Raising a lower bound with dressed operators: 6 electrons in 5 orbitals of fulminic acid with its N–C–H angle at 155°

Fulminic acid (CHNO, SMILES C#[N+][O-]), with its N–C–H angle set to 155°. It lies in the xy plane. Bond lengths in Å: C–N 1.15; N–O 1.18. We keep 6 electrons in 5 localized RHF/6-31G orbitals, and freeze the other 16. Filled in the mean field: 1 = π(C–N), 2 = πz(C–N), 3 = pz(O). Empty: 4 = π*(C–N–O), 5 = πz*(C–N).

Let a_p and b_p remove an up and a down electron from orbital p, and E_pq = a_p†a_q + b_p†b_q. Then H = Σ h_pq E_pq + ½ Σ (pq|rs) (E_pq E_rs − δ_qr E_ps) is defined by these rounded integrals, with h_pq = h_qp and (pq|rs) = (qp|rs) = (rs|pq). Any others are set to zero. That can drop small repulsion integrals, apart from their mean field, which we add to h. With that and the rounding, this H is only a model of the active space. Energies are in millihartree.
h11 = −2710, h22 = −2738, h33 = −2449, h44 = −2327, h55 = −2258, h14 = 273, h23 = −207, h25 = 289, h35 = 49
(11|11) = 535, (11|22) = 494, (11|33) = 311, (11|44) = 516, (11|55) = 477, (22|22) = 543, (22|33) = 325, (22|44) = 483, (22|55) = 516, (33|33) = 688, (33|44) = 374, (33|55) = 375, (44|44) = 533, (44|55) = 486, (55|55) = 521
(12|12) = 22, (13|13) = 2, (14|14) = 148, (15|15) = 15, (23|23) = 19, (24|24) = 15, (25|25) = 149, (34|34) = 7, (35|35) = 81, (45|45) = 20
(11|14) = −41, (11|23) = 7, (11|25) = −40, (11|35) = −57, (22|14) = −48, (22|23) = 12, (22|25) = −58, (22|35) = −66, (33|14) = −70, (33|23) = 36, (33|25) = −72, (33|35) = 142, (44|14) = −44, (44|23) = 11, (44|25) = −45, (44|35) = −32, (55|14) = −32, (55|23) = 7, (55|25) = −36, (55|35) = −44
(12|15) = −2, (12|24) = −3, (12|34) = −5, (12|45) = 18, (13|15) = −5, (13|24) = −5, (14|23) = −40, (14|25) = 118, (14|35) = −18, (15|24) = 15, (23|25) = −50, (23|35) = 11, (24|45) = −2, (25|35) = −18, (34|45) = −4

E₀ is the lowest energy of this finite-basis H for 6 electrons with total spin 0. ⟨H⟩ is linear in the moments γ_pq = ⟨E_pq⟩ and Γ(pq|rs) = ⟨E_pq E_rs⟩ − δ_qr γ_ps, the spin-free one- and two-electron reduced density matrices (RDMs). As H is real, we can take the state to be real, with γ_pq = γ_qp and Γ(pq|rs) = Γ(rs|pq) = Γ(qp|sr). Minimizing ⟨H⟩ over all values of the moments that meet a chosen set of necessary conditions is a semidefinite program, and gives a lower bound (the variational 2-RDM method, or bootstrap).

Our operators are the excitations E_pq, the triplet excitations M_pq = √6 b_p†a_q, the singlet pairs S_pq = b_q a_p + b_p a_q, the triplet pairs T_pq = √6 a_q a_p, the hole pairs S† and T†, and c_p = √2 a_p and c†. The square roots only clear fractions. Averaging a state over all directions of its spin leaves γ and Γ unchanged, so we always do so, for trial states too. Then γ and Γ determine the averages of our operators' products, through ⟨a_p†a_q⟩ = γ_pq/2, ⟨a_p†b_r†b_s a_q⟩ = [2Γ(pq|rs) + Γ(ps|rq)]/6 and ⟨a_p†a_r†a_s a_q⟩ = [Γ(pq|rs) − Γ(ps|rq)]/6, and the same with a and b exchanged.

The N-representability conditions that we impose are:
- Sum rules, two for the number of electrons and one for the total spin: Σ γ_pp = 6, Σ_r Γ(pq|rr) = 5γ_pq and Σ_r Γ(pr|rq) = −γ_pq.
- The square O†O has ⟨O†O⟩ ≥ 0 for every real combination O of the operators in a chosen basis, so that their moment matrix ⟨A†B⟩ is positive semidefinite. It has a block for each type of operator, and the constant 1 counts as type E. Complete blocks give the P (S, T), Q (S†, T†) and G (E, M) conditions.

For a cubic operator O, the three-body terms cancel in the anticommutator {O†, O} = O†O + OO†, which we take as its square. So ⟨{O†, O}⟩ ≥ 0 is one more condition on the same moments (Erdahl). Cubic operators in the basis get blocks of their own, with entries ⟨{A†, B}⟩. The blocks Ec and Ma hold the products E_pq c_r (spin 1/2) and M_pq a_r (spin 3/2), and if complete they give the T2 condition. Sc and Ta hold S_pq c_r (spin 1/2) and T_pq a_r (spin 3/2), and give T1. Not all are independent, as S_pq c_r + S_qr c_p + S_rp c_q = 0.

This H is small enough to diagonalize, so we do that first. To make a trial state, we take the main kets of the exact lowest state, and optimize and round their amplitudes. This trial state, which we don't normalize, gives an upper bound. In its kets, pq creates the singlet pair a_p†b_q† + a_q†b_p†, and pp creates a_p†b_p†.
ψ = 1000|11 22 33⟩ − 130|11 33 55⟩ − 119|22 33 44⟩ − 67|11 22 55⟩ − 55|14 25 33⟩ − 41|11 23 55⟩ + 33|33 44 55⟩ + 25|12 33 45⟩ − 16|11 33 44⟩ − 16|22 33 55⟩ + 13|14 22 35⟩ + 11|22 44 55⟩ + 11|23 44 55⟩ − 9|11 22 35⟩ − 7|14 23 55⟩ − 6|13 22 45⟩ + 6|22 35 44⟩ − 4|11 22 44⟩ + 4|11 25 33⟩
Its energy is U ≈ −9670.311, and its correlation energy, counted from its first ket, is 76. The orbitals hold 1.95, 1.94, 1.99, 0.05 and 0.07 electrons. By the gap we mean U minus the lower bound, and by a gain or loss a rise or fall of the lower bound. We also use E₀ to judge our progress and decide when to stop.

We start with every linear and quadratic operator in the basis. The bound is then −9673.83.

The solver's cost grows with the size of the moment matrix, so here we add dressed operators: fixed combinations of up to 7 terms, each of which takes only one row. To find candidates, we take the matrix that each cubic block would have if it were complete, as 1 − θ times its value at the minimizer plus θ times its value in ψ. We search it for small submatrices with a negative eigenvalue, and round the lowest eigenvectors of the most promising. There are three ways to use each: imposing only its own square, adding it to the basis as one operator, so that it can mix with the others in its block, and adding each of its terms separately. Each way includes the one before. At each step we try each candidate as one operator, and keep the one that gains most. Afterwards we compare the three ways for the winner and a random sample of the others. Choices are made before rounding, and ties or very near ties are broken arbitrarily. Gains, losses and computed bounds follow from the rounded gaps, so a very small gain or loss shows as zero. Moments, matrix entries, weights and other diagnostics are each rounded from unrounded values, so they can disagree in the last digits, or show as zero when small. Numbers are computed in floating point unless they are called proved. Proved bounds are rounded outwards, and the windows between them come from the printed numbers, as do percentages. By the minimizer we mean the optimal moments, taken near their analytic centre if they aren't unique.

The dual solution is a certificate: it writes ⟨H⟩ as the bound plus nonnegative terms, such as weighted squares. A term's slack is its value in ψ, so the slacks add up to the gap and show where the bound, or ψ, falls short. In a tight certificate, an operator's square can therefore have a large weight only if the operator nearly annihilates ψ. A certificate's split into squares isn't unique, so squares that we quote in different places can come from different splits. If a square averages to −v at the minimizer, forcing it up to zero should raise the bound by about kv²/2, where k is its stiffness. A new operator often gains more than that, since it allows other squares too. One extra solve gives the stiffness of every square: 1/k = gᵀ(∇²Φ)⁻¹g, where g is the gradient of that average with respect to the independent moments, and Φ = −μ Σ log det is the interior-point solver's barrier, summed over the blocks and scalar inequalities, at the central path's point with μ = gap/200.

Step 1. The gap is 3.52. We try 13 candidates, and show 5.
Terms with most slack, taking at most one from each block: the square of E25 + 0.94 E14 + 0.27 E52 − 0.46 + … with weight 198 has 1.2.
The minimizer has Γ(44|55) = 0.047 (0.026 in ψ) and Γ(45|54) = −0.010 (−0.001 in ψ; coefficient 20 in ⟨H⟩, counting every term with this moment). For A = E51c4, B = E42c4, C = E54c1 and D = E44c2,
⟨{A†, A}⟩ = 2γ55 + Γ(11|44) + 2Γ(15|51) − Γ(44|55) = −0.006
⟨{A†, B}⟩ = 2Γ(15|42) = −0.013, ⟨{B†, B}⟩ = 2γ44 + Γ(22|44) + 2Γ(24|42) − Γ(44|44) = 0.06
⟨{A†, C}⟩ = −γ55 + Γ(14|41) − Γ(15|51) − Γ(45|54) = 0.017, ⟨{B†, C}⟩ = −Γ(15|42) = 0.006, ⟨{C†, C}⟩ = 2γ55 + Γ(11|44) − Γ(11|55) + 2Γ(45|54) = 0.05
⟨{A†, D}⟩ = −Γ(15|42) = 0.006, ⟨{B†, D}⟩ = −γ44 − Γ(44|44) = −0.10, ⟨{C†, D}⟩ = −Γ(12|45) = 0.01, ⟨{D†, D}⟩ = 2γ44 + 2Γ(44|44) = 0.19
So O = A + 0.3B − 0.3C + 0.1D has ⟨{O†, O}⟩ = −0.019, against 0.0021 in ψ.
θ | O | ⟨{O†, O}⟩ | in ψ | k | kv²/2 | gain from its square | as one operator | as separate terms
0 | E51c4 + 0.3 E42c4 − 0.3 E54c1 + 0.1 E44c2 | −0.019 | 0.0021 | 2500 | 0.45 | 0.49 | 0.49 | 0.60
0 | M54a5 + 0.6 M11a4 + 0.5 M21a5 + 0.4 M22a4 − 0.2 M12a5 | −0.043 | 0.0030 | 320 | 0.30 | 0.36 | 0.36 | 0.64
0.7 | M54a5 + 0.6 M11a4 + 0.3 M21a5 | −0.028 | 0.0015 | 320 | 0.13 | 0.14 | 0.14 | 0.28
0 | S44c3 + 0.3 S14c5 + 0.13 S11c3 | −0.019 | 0.041 | 250 | 0.05 | 0.04 | 0.04 | 0.05
0.7 | S55c2 + 0.8 S15c4 − 0.6 S14c5 + 0.3 S44c2 − 0.3 S55c3 + 0.06 S33c2 | −0.057 | 0.0025 | 280 | 0.45 | 0.60 | 0.60 | 0.75
We keep S55c2 + 0.8 S15c4 − 0.6 S14c5 + 0.3 S44c2 − 0.3 S55c3 + 0.06 S33c2. To see why S55c2 and S33c2 go together, note that S55c2|11 22 55⟩ = S33c2|11 22 33⟩. These kets have amplitudes −67 and 1000 in ψ, so they cancel in S55c2 + 0.067 S33c2. Its square averages to 0.019 in ψ, against 0.053 for S55c2 alone.

Step 2. The gap is 2.919. We try 12 candidates, and show 5.
θ | O | ⟨{O†, O}⟩ | in ψ | k | kv²/2 | gain from its square | as one operator | as separate terms
0.7 | E51c5 + 0.4 E55c1 − 0.3 E54c2 − 0.1 E21c3 + 0.1 E44c1 | −0.014 | 0.0010 | 890 | 0.087 | 0.106 | 0.106 | 0.114
0 | E14c3 − E25c3 − 0.4 E35c2 − 0.3 E32c5 − 0.1 E44c5 | −0.020 | 0.016 | 1100 | 0.22 | 0.170 | 0.170 | 0.195
0.7 | M54a5 + 0.8 M41a4 + 0.7 M11a4 + 0.5 M21a5 + 0.3 M22a4 − 0.1 M52a4 | −0.043 | 0.0022 | 140 | 0.13 | 0.127 | 0.127 | 0.288
0.7 | M41a4 − 0.5 M21a2 − 0.3 M31a3 | −0.017 | 0.0006 | 480 | 0.069 | 0.051 | 0.051 | 0.052
0.7 | S15c4 − 0.3 S45c1 | −0.0091 | 0.00010 | 580 | 0.024 | 0.025 | 0.032 | 0.103
We keep E14c3 − E25c3 − 0.4 E35c2 − 0.3 E32c5 − 0.1 E44c5. Since E32c5 puts an electron into the nearly full pz(O), and its adjoint puts an electron into the nearly full πz(C–N), both nearly annihilate ψ, and its square averages to only 0.053 there.

Step 3. The gap is 2.749. We try 12 candidates, and show 4.
The minimizer has Γ(15|51) = −0.070 (−0.065 in ψ; coefficient 15 in ⟨H⟩) and Γ(44|55) = 0.035 (0.026 in ψ). For A = E51c4, B = E54c1 and C = E21c1,
⟨{A†, A}⟩ = 2γ55 + Γ(11|44) + 2Γ(15|51) − Γ(44|55) = −0.001
⟨{A†, B}⟩ = −γ55 + Γ(14|41) − Γ(15|51) − Γ(45|54) = 0.017, ⟨{B†, B}⟩ = 2γ55 + Γ(11|44) − Γ(11|55) + 2Γ(45|54) = 0.053
⟨{A†, C}⟩ = −Γ(12|54) − Γ(14|52) = −0.015, ⟨{B†, C}⟩ = Γ(12|54) = −0.059, ⟨{C†, C}⟩ = γ22 + Γ(11|11) − Γ(11|22) = 0.06
So O = A − 0.5B − 0.2C has ⟨{O†, O}⟩ = −0.0082, against 0.0037 in ψ.
θ | O | ⟨{O†, O}⟩ | in ψ | k | kv²/2 | gain from its square | as one operator | as separate terms
0 | E51c4 − 0.3 E54c1 | −0.0062 | 0.0029 | 2800 | 0.054 | 0.045 | 0.052 | 0.053
0 | E51c4 − 0.5 E54c1 − 0.2 E21c1 | −0.0082 | 0.0037 | 1900 | 0.064 | 0.050 | 0.053 | 0.056
0 | M54a5 + 0.7 M11a4 + 0.3 M21a5 | −0.013 | 0.0014 | 630 | 0.053 | 0.049 | 0.049 | 0.050
0 | M54a5 + 0.9 M11a4 + 0.5 M21a5 + 0.4 M22a4 | −0.022 | 0.0025 | 360 | 0.087 | 0.084 | 0.084 | 0.099
We keep M54a5 + 0.9 M11a4 + 0.5 M21a5 + 0.4 M22a4.

Step 4. The gap is 2.665. We try 15 candidates, and show 5.
The minimizer has γ44 = 0.057 (0.050 in ψ) and Γ(14|25) = −0.292 (−0.263 in ψ; coefficient 236 in ⟨H⟩). For A = S45c3, B = S34c5 and C = S12c3,
⟨{A†, A}⟩ = 4 − 2γ33 − 2γ44 − 2γ55 + Γ(33|44) + Γ(33|55) + 2Γ(44|55) + 2Γ(45|54) = 0.0500
⟨{A†, B}⟩ = −2 + γ33 + γ44 + γ55 − Γ(33|44) − Γ(34|43) + Γ(35|53) − Γ(44|55) − Γ(45|54) = −0.023, ⟨{B†, B}⟩ = 4 − 2γ33 − 2γ44 − 2γ55 + 2Γ(33|44) + Γ(33|55) + 2Γ(34|43) + Γ(44|55) = 0.03
⟨{A†, C}⟩ = 2Γ(14|25) + 2Γ(15|24) = −0.458, ⟨{B†, C}⟩ = −Γ(14|25) − Γ(15|24) = 0.23, ⟨{C†, C}⟩ = 4 − 2γ11 − 2γ22 − 2γ33 + 2Γ(11|22) + Γ(11|33) + 2Γ(12|21) + Γ(22|33) = 3.81
So O = A − 0.2B + 0.13C has ⟨{O†, O}⟩ = −0.0063, against 0.0059 in ψ.
θ | O | ⟨{O†, O}⟩ | in ψ | k | kv²/2 | gain from its square | as one operator | as separate terms
0.7 | M41a4 − 0.4 M21a2 + 0.1 M21a3 | −0.0044 | 0.00063 | 830 | 0.008 | 0.007 | 0.008 | 0.018
0 | S55c2 − 0.2 S14c5 + 0.2 S23c5 + 0.2 S55c3 + 0.08 S22c3 + 0.08 S33c2 | −0.011 | 0.0040 | 1800 | 0.11 | 0.095 | 0.166 | 0.185
0.7 | S55c2 − 0.2 S14c5 + 0.07 S33c2 + 0.04 S22c3 | −0.0082 | 0.0017 | 2200 | 0.074 | 0.072 | 0.110 | 0.112
0 | S55c2 − 0.1 S14c5 + 0.07 S33c2 + 0.04 S22c3 | −0.0081 | 0.0028 | 1700 | 0.056 | 0.052 | 0.107 | 0.112
0 | S45c3 − 0.2 S34c5 + 0.13 S12c3 | −0.0063 | 0.0059 | 2100 | 0.042 | 0.032 | 0.032 | 0.033
We keep S55c2 − 0.2 S14c5 + 0.2 S23c5 + 0.2 S55c3 + 0.08 S22c3 + 0.08 S33c2. Since S55c3 takes an electron from the nearly empty πz*(C–N), and its adjoint puts an electron into the nearly full pz(O), both nearly annihilate ψ, and its square averages to only 0.15 there.

Step 5. The gap is 2.499. We try 14 candidates, and show 5.
Slack in each block or other part of the certificate, leaving out any that rounds to zero: E 1.52, M 0.12, S 0.07, S† 0.15, T† 0.40, Ec 0.13, Ma 0.04, Sc 0.07.
Terms with most slack: the square of E14 + 0.92 E25 + 0.26 E52 − 0.39 + … with weight 205 has 1.1; the square of T12† + 0.06 T45† + 0.04 T13† + 0.03 T15† + … with weight 50 has 0.29.
The minimizer has γ44 = 0.056 (0.050 in ψ) and γ55 = 0.074 (0.070 in ψ). For A = S45c1, B = S44c2, C = S35c2 and D = S44c3,
⟨{A†, A}⟩ = 4 − 2γ11 − 2γ44 − 2γ55 + Γ(11|44) + Γ(11|55) + 2Γ(44|55) + 2Γ(45|54) = 0.0436
⟨{A†, B}⟩ = 2Γ(12|54) = −0.1111, ⟨{B†, B}⟩ = 8 − 4γ22 − 8γ44 + 4Γ(22|44) + 4Γ(44|44) = 0.278
⟨{A†, C}⟩ = Γ(12|43) = −0.001, ⟨{B†, C}⟩ = 4Γ(34|54) = 0.015, ⟨{C†, C}⟩ = 4 − 2γ22 − 2γ33 − 2γ55 + Γ(22|33) + Γ(22|55) + 2Γ(33|55) + 2Γ(35|53) = 0.03
⟨{A†, D}⟩ = 2Γ(13|54) = 0.040, ⟨{B†, D}⟩ = −4γ23 + 4Γ(23|44) = −0.063, ⟨{C†, D}⟩ = −2Γ(24|54) = 0.00, ⟨{D†, D}⟩ = 8 − 4γ33 − 8γ44 + 4Γ(33|44) + 4Γ(44|44) = 0.16
So O = A + 0.4B − 0.1C − 0.1D has ⟨{O†, O}⟩ = −0.0029, against 0.0017 in ψ.
θ | O | ⟨{O†, O}⟩ | in ψ | k | kv²/2 | gain from its square | as one operator | as separate terms
0 | E24c1 − 0.8 E31c4 + 0.4 E34c1 + 0.4 E54c4 + 0.02 E42c1 | −0.0058 | 0.0057 | 1400 | 0.024 | 0.028 | 0.029 | 0.036
0.7 | M21a4 − 0.3 M31a4 − 0.2 M11a2 + 0.1 M11a3 + 0.1 M12a4 − 0.1 M41a5 | −0.0037 | 0.00049 | 1400 | 0.010 | 0.011 | 0.011 | 0.018
0.7 | M21a4 − 0.2 M31a4 + 0.1 M12a4 | −0.0024 | 0.00018 | 2100 | 0.006 | 0.010 | 0.010 | 0.010
0 | S45c1 + 0.4 S44c2 − 0.1 S35c2 − 0.1 S44c3 | −0.0029 | 0.0017 | 6400 | 0.027 | 0.033 | 0.065 | 0.093
0 | S45c1 + 0.4 S44c2 − 0.1 S44c3 | −0.0021 | 0.0015 | 6700 | 0.015 | 0.018 | 0.069 | 0.089
We keep S45c1 + 0.4 S44c2 − 0.1 S44c3.

Step 6. The gap is 2.430. We try 15 candidates, and show 5.
The minimizer has γ44 = 0.056 (0.050 in ψ). For A = S11c4, B = S22c4 and C = S23c4,
⟨{A†, A}⟩ = 8 − 8γ11 − 4γ44 + 4Γ(11|11) + 4Γ(11|44) = −0.0016
⟨{A†, B}⟩ = 4Γ(12|12) = 0.026, ⟨{B†, B}⟩ = 8 − 8γ22 − 4γ44 + 4Γ(22|22) + 4Γ(22|44) = 0.27
⟨{A†, C}⟩ = 4Γ(12|13) = 0.006, ⟨{B†, C}⟩ = −4γ23 + 4Γ(22|23) + 2Γ(23|44) = −0.03, ⟨{C†, C}⟩ = 4 − 2γ22 − 2γ33 − 2γ44 + 2Γ(22|33) + Γ(22|44) + 2Γ(23|32) + Γ(33|44) = 0.09
So O = A − 0.1B − 0.1C has ⟨{O†, O}⟩ = −0.0050, against 0.0016 in ψ.
θ | O | ⟨{O†, O}⟩ | in ψ | k | kv²/2 | gain from its square | as one operator | as separate terms
0.7 | M41a4 − 0.4 M21a2 − 0.2 M31a3 + 0.08 M21a3 | −0.0049 | 0.00030 | 770 | 0.009 | 0.017 | 0.018 | 0.040
0 | M51a5 + 0.6 M52a4 + 0.2 M31a5 + 0.1 M32a4 − 0.1 M53a4 | −0.0043 | 0.0031 | 8800 | 0.081 | 0.082 | 0.083 | 0.141
0 | S44c1 + 0.7 S25c1 − 0.5 S35c1 + 0.4 S23c4 − 0.3 S22c4 + 0.04 S23c1 | −0.017 | 0.012 | 64 | 0.009 | 0.006 | 0.006 | 0.007
0 | S11c4 − 0.1 S22c4 − 0.1 S23c4 | −0.0050 | 0.0016 | 1500 | 0.019 | 0.026 | 0.026 | 0.028
0.7 | S11c4 − 0.5 S44c1 − 0.2 S23c4 − 0.2 S25c1 + 0.2 S35c1 + 0.1 S35c4 + 0.05 S55c1 | −0.0094 | 0.0011 | 680 | 0.030 | 0.022 | 0.022 | 0.042
We keep M51a5 + 0.6 M52a4 + 0.2 M31a5 + 0.1 M32a4 − 0.1 M53a4.

Step 7. The gap is 2.347. We try 16 candidates, and show 6.
The minimizer has Γ(24|42) = −0.052 (−0.046 in ψ; coefficient 15 in ⟨H⟩). For A = E24c1, B = E21c4 and C = E42c1,
⟨{A†, A}⟩ = 2γ22 − Γ(11|22) + Γ(11|44) + 2Γ(24|42) = 0.0034
⟨{A†, B}⟩ = −γ22 − Γ(12|21) + Γ(14|41) − Γ(24|42) = 0.0147, ⟨{B†, B}⟩ = 2γ22 + Γ(11|44) + 2Γ(12|21) − Γ(22|44) = 0.052
⟨{A†, C}⟩ = 2Γ(24|24) = −0.056, ⟨{B†, C}⟩ = −Γ(24|24) = 0.03, ⟨{C†, C}⟩ = 2γ44 + Γ(11|22) − Γ(11|44) + 2Γ(24|42) = 3.78
So O = A − 0.3B + 0.02C has ⟨{O†, O}⟩ = −0.0018, against 0.0021 in ψ.
θ | O | ⟨{O†, O}⟩ | in ψ | k | kv²/2 | gain from its square | as one operator | as separate terms
0 | E24c1 − 0.2 E21c4 − 0.2 E31c4 + 0.1 E12c4 + 0.1 E14c2 + 0.1 E54c4 | −0.0034 | 0.0010 | 6900 | 0.040 | 0.043 | 0.045 | 0.054
0 | E24c1 − 0.3 E21c4 + 0.02 E42c1 | −0.0018 | 0.0021 | 7200 | 0.012 | 0.016 | 0.016 | 0.016
0.7 | E51c4 − 0.3 E54c1 + 0.12 E45c1 + 0.1 E41c5 + 0.07 E31c4 + 0.005 E15c4 | −0.0015 | 0.00035 | 12000 | 0.014 | 0.019 | 0.019 | 0.021
0 | M21a4 + 0.1 M12a4 | −0.0020 | 0.00046 | 5100 | 0.010 | 0.013 | 0.013 | 0.014
0 | S44c1 + 0.6 S25c1 − 0.5 S35c1 − 0.3 S22c4 + 0.3 S23c4 | −0.015 | 0.0088 | 110 | 0.012 | 0.010 | 0.010 | 0.011
0.7 | S11c4 − 0.4 S44c1 − 0.3 S25c1 + 0.23 S35c1 − 0.2 S23c4 | −0.0060 | 0.0012 | 1100 | 0.020 | 0.023 | 0.023 | 0.028
We keep E24c1 − 0.2 E21c4 − 0.2 E31c4 + 0.1 E12c4 + 0.1 E14c2 + 0.1 E54c4.

Step 8. The gap is 2.302. We try 13 candidates, and show 5.
θ | O | ⟨{O†, O}⟩ | in ψ | k | kv²/2 | gain from its square | as one operator | as separate terms
0 | M54a5 + 0.7 M51a5 + 0.5 M52a4 + 0.4 M21a5 − 0.2 M53a4 | −0.0017 | 0.0045 | 4700 | 0.007 | 0.006 | 0.026 | 0.063
0 | M11a4 − 0.8 M33a4 − 0.3 M32a4 + 0.3 M54a5 − 0.2 M23a4 | −0.0048 | 0.0015 | 570 | 0.007 | 0.006 | 0.018 | 0.045
0 | S44c1 + 0.7 S25c1 − 0.6 S35c1 + 0.5 S23c4 − 0.3 S22c4 | −0.012 | 0.010 | 77 | 0.006 | 0.004 | 0.004 | 0.005
0.7 | S44c1 − 0.8 S11c4 + 0.3 S25c1 − 0.3 S35c1 + 0.2 S23c4 − 0.2 S25c4 + 0.01 S23c1 | −0.010 | 0.0018 | 230 | 0.012 | 0.010 | 0.010 | 0.014
0.7 | S44c1 − 0.8 S11c4 + 0.3 S25c1 − 0.3 S35c1 + 0.2 S23c4 − 0.2 S25c4 | −0.0085 | 0.0019 | 240 | 0.009 | 0.008 | 0.008 | 0.011
We keep M54a5 + 0.7 M51a5 + 0.5 M52a4 + 0.4 M21a5 − 0.2 M53a4.

Step 9. The gap is 2.276. We try 15 candidates, and show 5.
The minimizer has Γ(12|21) = −1.886 (−1.894 in ψ; coefficient 22 in ⟨H⟩) and Γ(14|41) = 0.0184 (0.0159 in ψ; coefficient 148 in ⟨H⟩). For A = M11a4, B = M22a4 and C = M32a4,
⟨{A†, A}⟩ = 3γ11 − 3Γ(11|11) − Γ(11|44) − 2Γ(14|41) = 0.0065
⟨{A†, B}⟩ = −Γ(11|22) − 2Γ(12|21) = −0.0256, ⟨{B†, B}⟩ = 3γ22 − 3Γ(22|22) − Γ(22|44) − 2Γ(24|42) = 0.093
⟨{A†, C}⟩ = −Γ(11|23) − 2Γ(12|31) = 0.006, ⟨{B†, C}⟩ = 3γ23 − 3Γ(22|23) − 2Γ(23|44) − Γ(24|43) = 0.021, ⟨{C†, C}⟩ = 3γ33 − 2Γ(22|33) + Γ(22|44) − Γ(23|32) − Γ(24|42) − 2Γ(33|44) − Γ(34|43) = 0.15
So O = A + 0.3B − 0.1C has ⟨{O†, O}⟩ = −0.0015, against 0.00041 in ψ.
θ | O | ⟨{O†, O}⟩ | in ψ | k | kv²/2 | gain from its square | as one operator | as separate terms
0 | E51c4 − 0.8 E54c1 − 0.35 E21c1 + 0.1 E45c1 + 0.02 E15c4 | −0.0014 | 0.0030 | 2100 | 0.002 | 0.002 | 0.002 | 0.004
0.7 | M11a4 − 0.7 M33a4 − 0.5 M32a4 + 0.4 M54a5 − 0.3 M23a4 − 0.2 M31a5 + 0.1 M21a2 | −0.0070 | 0.00048 | 840 | 0.021 | 0.021 | 0.034 | 0.085
0 | M54a5 − 0.5 M42a5 + 0.5 M43a5 + 0.4 M21a5 − 0.3 M12a3 | −0.0068 | 0.010 | 210 | 0.005 | 0.004 | 0.011 | 0.049
0.7 | M11a4 − 0.5 M33a4 + 0.4 M54a5 − 0.2 M32a4 − 0.1 M23a4 | −0.0041 | 0.00053 | 1600 | 0.013 | 0.016 | 0.035 | 0.066
0 | M11a4 + 0.3 M22a4 − 0.1 M32a4 | −0.0015 | 0.00041 | 8400 | 0.009 | 0.014 | 0.028 | 0.049
We keep M11a4 − 0.5 M33a4 + 0.4 M54a5 − 0.2 M32a4 − 0.1 M23a4.

Step 10. The gap is 2.241. We try 16 candidates, and show 5.
The minimizer has Γ(44|44) = 0.0325 (0.0300 in ψ) and Γ(14|41) = 0.0185 (0.0159 in ψ; coefficient 148 in ⟨H⟩). For A = M41a4 and B = M52a4,
⟨{A†, A}⟩ = 3γ44 − Γ(11|44) − 2Γ(14|41) − 3Γ(44|44) = 0.0037
⟨{A†, B}⟩ = −2Γ(12|54) − Γ(14|52) = 0.036, ⟨{B†, B}⟩ = 3γ55 + Γ(22|44) − 2Γ(22|55) − Γ(24|42) − Γ(25|52) − 2Γ(44|55) − Γ(45|54) = 0.19
So O = A − 0.2B has ⟨{O†, O}⟩ = −0.0031, against 0.00031 in ψ.
θ | O | ⟨{O†, O}⟩ | in ψ | k | kv²/2 | gain from its square | as one operator | as separate terms
0.7 | E51c4 − 0.5 E54c1 − 0.16 E21c1 + 0.14 E45c1 + 0.1 E41c5 − 0.005 E34c4 + 0.004 E15c4 | −0.0020 | 0.00053 | 7400 | 0.015 | 0.013 | 0.013 | 0.017
0 | M54a5 − 0.6 M42a5 + 0.6 M43a5 + 0.5 M33a4 + 0.4 M21a5 − 0.3 M12a3 − 0.2 M31a5 | −0.019 | 0.015 | 90 | 0.016 | 0.011 | 0.019 | 0.063
0 | M41a4 − 0.2 M52a4 | −0.0031 | 0.00031 | 3000 | 0.014 | 0.015 | 0.020 | 0.028
0 | M41a4 − 0.4 M21a2 − 0.3 M31a3 | −0.0049 | 0.00033 | 1100 | 0.013 | 0.018 | 0.021 | 0.030
0 | S44c1 + 0.6 S25c1 − 0.6 S35c1 + 0.5 S23c4 − 0.3 S22c4 | −0.014 | 0.010 | 93 | 0.009 | 0.006 | 0.006 | 0.007
We keep M41a4 − 0.4 M21a2 − 0.3 M31a3.

With 10 dressed operators, the bound is −9672.531 and the gap is 2.220. We stop here to keep the program small. The operators' squares alone would leave a gap of 2.343, and their separate terms (35 operators) would leave 2.070.
For comparison, a greedy search with up to 10 plain operators, which also adds many operators at once and prunes them, picks these, with the gap after each: M11a2, M51a4 and M52a5 → 2.894; M41a5 → 2.799; M11a3 → 2.722; M14a5, M31a4, M42a4 and M43a4 → 2.562; M22a3 → 2.518.

Completing every cubic block would leave a gap of 0.422.

The sum-of-squares certificate for the conditions that we chose, rounded to rational numbers and verified in exact arithmetic, proves E₀ ≥ −9672.531. These are some of its main squares:
weight | operator | slack
234 | E14 + 0.78 E25 + 0.25 E52 − 0.46 + … | 1.02
137 | S33† + 0.59 S35† + 0.14 S23† + 0.09 S25† + … | 0.02
70 | S11† + 0.2 S22† + 0.13 S44† − 0.05 S35† + … | 0.11
42 | S22† + 0.14 S23† + 0.13 S55† + 0.1 S35† + … | 0.05
34 | E21 + 0.94 E54 − 0.43 E12 + 0.39 E31 + … | 0.07
28 | M25 + 0.37 M14 + 0.29 M32 + 0.16 M23 + … | 0.06
Note that E14|14 25 33⟩ = 2 E52|11 22 33⟩ and E14|12 33 45⟩ = −E52|11 22 33⟩. In ψ, |14 25 33⟩, |12 33 45⟩ and |11 22 33⟩ have amplitudes −55, 25 and 1000, so they cancel in E14 + 0.14 E52. Its square averages to 0.030 in ψ, against 0.066 for E14 alone.

With the trial state, we have proved −9672.531 ≤ E₀ ≤ −9670.310, a window of 2.221, or 2.9% of ψ's correlation energy. Our earlier diagonalization gave E₀ ≈ −9670.364, so the lower bound is off by 2.167 and the upper by 0.054.